Grand potential of free fermions on a three-dimensional net with coordination 3 and 5 at T = 1/2

The infinite net has sites A, B, C and D in each cell (r₁,r₂,r₃). The bonds are A–B, A–B(0,1,0), A–D, A–D(0,−1,0), A–D(0,0,−1), B–C(−1,0,0), C–D, C–D(0,−1,0) and their translates, where a bare letter means cell 0. Spinless fermions hop with the one-particle matrix h, whose elements are −1 on every bond, with site energies −1 on A, D and 1 on B, C measured from the chemical potential. With Boltzmann's constant 1, bound W = −T ln 2 − Ω, where Ω is the grand potential per site.

Bounds are rounded outwards (lower ones down, upper ones up), and the gaps between them come from the printed numbers. The factor by which the site weights grow is rounded up to a multiple of 1/2.

Over h's eigenvalues ε, Ω = ⟨ε⟩/2 − T⟨ln 2cosh(ε/2T)⟩. So W is the mean of g(x) = (1/2) ln cosh(√x) over the spectrum of x = h². As a sum of T ln(1 + x/ν²) over Matsubara frequencies ν, g has derivatives of alternating sign. The absolute entries of h map the site weights (3, 2, 2, 3) to (16, 10, 10, 16), at most 11/2 times as much, so x ≤ 121/4.

Summing the squares in a row of hᵏ gives the diagonal of h²ᵏ.
At A and D, h²: 6×1² = 6; h⁴: 6² + 6×2² + 10×1² = 70; h⁶: 2×14² + 2×12² + 2×9² + 4×4² + 6×3² + 8×2² + 20×1² = 1012; h⁸: 70² + 4×36² + 32² + 28² + 4×23² + 2×17² + 2×16² + 2×13² + 2×12² + 3×8² + 2×6² + 6×5² + 8×4² + 10×3² + 13×2² + 20×1² = 16428.
At B and C, h²: 4×1² = 4; h⁴: 4² + 2×2² + 8×1² = 32; h⁶: 2×9² + 8² + 6² + 2×3² + 9×2² + 20×1² = 336; h⁸: 32² + 28² + 2×17² + 3×16² + 2×14² + 2×13² + 2×6² + 6×4² + 14×3² + 13×2² + 20×1² = 4250.

For k = 0, 1, …, the moments mₖ = ⟨xᵏ⟩ begin 1, 5, 51, 674, 10339, 174330, 3129996, 58682412. The means of (121/4 − x)xᵏ begin 101/4, 401/4, 3475/4, 20099/2, 553699/4, 4286973/2.

A Gauss, Radau or Lobatto rule replaces the spectrum by a few weighted nodes with the same moments up to order K, fixing none, one or both ends of x's range as nodes. The others are the roots of a polynomial that is orthogonal under the weight which vanishes at those ends. The rule integrates a Hermite interpolant of g, whose remainder has one sign, so rules with a node at 0 give lower bounds and the others upper bounds.
K = 1: Lobatto gives (101/121) g(0) + (20/121) g(121/4), so W ≥ 0.397.
   Gauss gives g(5), so W ≤ 0.778.
K = 2: Radau gives (26/51) g(0) + (25/51) g(51/5), so W ≥ 0.613.
   Radau gives 0.9608 g(401/101) + 0.03918 g(121/4) ≈ 0.6331 + 0.0942, so W ≤ 0.728.
K = 3: Lobatto gives 0.45228 g(0) + 0.53597 g(3475/401) + 0.011748 g(121/4) ≈ 0 + 0.604 + 0.028, so W ≥ 0.632.
   Gauss, from the roots of 26x² − 419x + 769, gives 0.7571 g(2.112) + 0.2429 g(14.00) ≈ 0.3079 + 0.3703, so W ≤ 0.679.
K = 4: Radau, from the roots of 769x² − 17321x + 73013, gives 0.3510 g(0) + 0.5290 g(5.615) + 0.1200 g(16.91) ≈ 0 + 0.4457 + 0.2052, so W ≥ 0.650.
   Radau, from the roots of 190174x² − 2666523x + 4043773, gives 0.6975 g(1.730) + 0.2983 g(12.29) + 0.004210 g(121/4) ≈ 0.241 + 0.420 + 0.010, so W ≤ 0.671.
K = 5: Lobatto, from the roots of x² − 20.3635x + 76.2221, gives 0.3261 g(0) + 0.51666 g(4.9429) + 0.155769 g(15.4206) + 0.001460 g(121/4) ≈ 0 + 0.39828 + 0.25189 + 0.00351, so W ≥ 0.6536.
   Gauss, from the roots of 25627x³ − 718845x² + 4715442x − 4188713, gives 0.5580 g(1.050) + 0.371523 g(8.34230) + 0.07046 g(18.66) ≈ 0.1263 + 0.4084 + 0.1278, so W ≤ 0.6625.

Gaps are relative to the last row's midpoint, W ≈ 0.659, and some odd K are skipped.
K | W ≥ | W ≤ | gap/W
6 | 0.6571 | 0.6612 | 0.62%
7 | 0.6576 | 0.6595 | 0.29%
8 | 0.65836 | 0.65924 | 0.13%
10 | 0.65865 | 0.65886 | 0.032%
12 | 0.658721 | 0.658770 | 0.0074%
14 | 0.658734 | 0.658747 | 0.0020%
These rules and 14 exact moments took 0.5 s. The high-temperature series begins 5/4 − 17/8 + 337/45 − 25109/720 ≈ −28.26, with growing terms. At K = 8, knowing only x ≤ 121/2 gives W ≤ 0.65937, and having no ceiling W ≤ 0.65949, which multiply the gap by 1.1 and 1.3.

Now reverse the hopping's sign on the bonds A–D(0,0,−1) and C–D and their translates.
At A, h²: 6×1² = 6; h⁴: 6² + 5×2² + 10×1² = 66; h⁶: 4×12² + 2×9² + 2×4² + 4×3² + 7×2² + 22×1² = 856.
At B, h²: 4×1² = 4; h⁴: 4² + 2×2² + 8×1² = 32; h⁶: 2×9² + 8² + 6² + 5×2² + 22×1² = 304.
At C, h²: 4×1² = 4; h⁴: 4² + 2² + 8×1² = 28; h⁶: 8² + 2×7² + 6² + 2² + 22×1² = 224.
At D, h²: 6×1² = 6; h⁴: 6² + 4×2² + 10×1² = 62; h⁶: 4×12² + 2×7² + 4×3² + 7×2² + 22×1² = 760.
The moments become 1, 5, 47, 536, 6955, 99680, …, first differing at m₂. With the same K for both models, it takes K = 6 to prove that this lowers Ω, by W ≥ 0.6644 against the old bound, W ≤ 0.6612.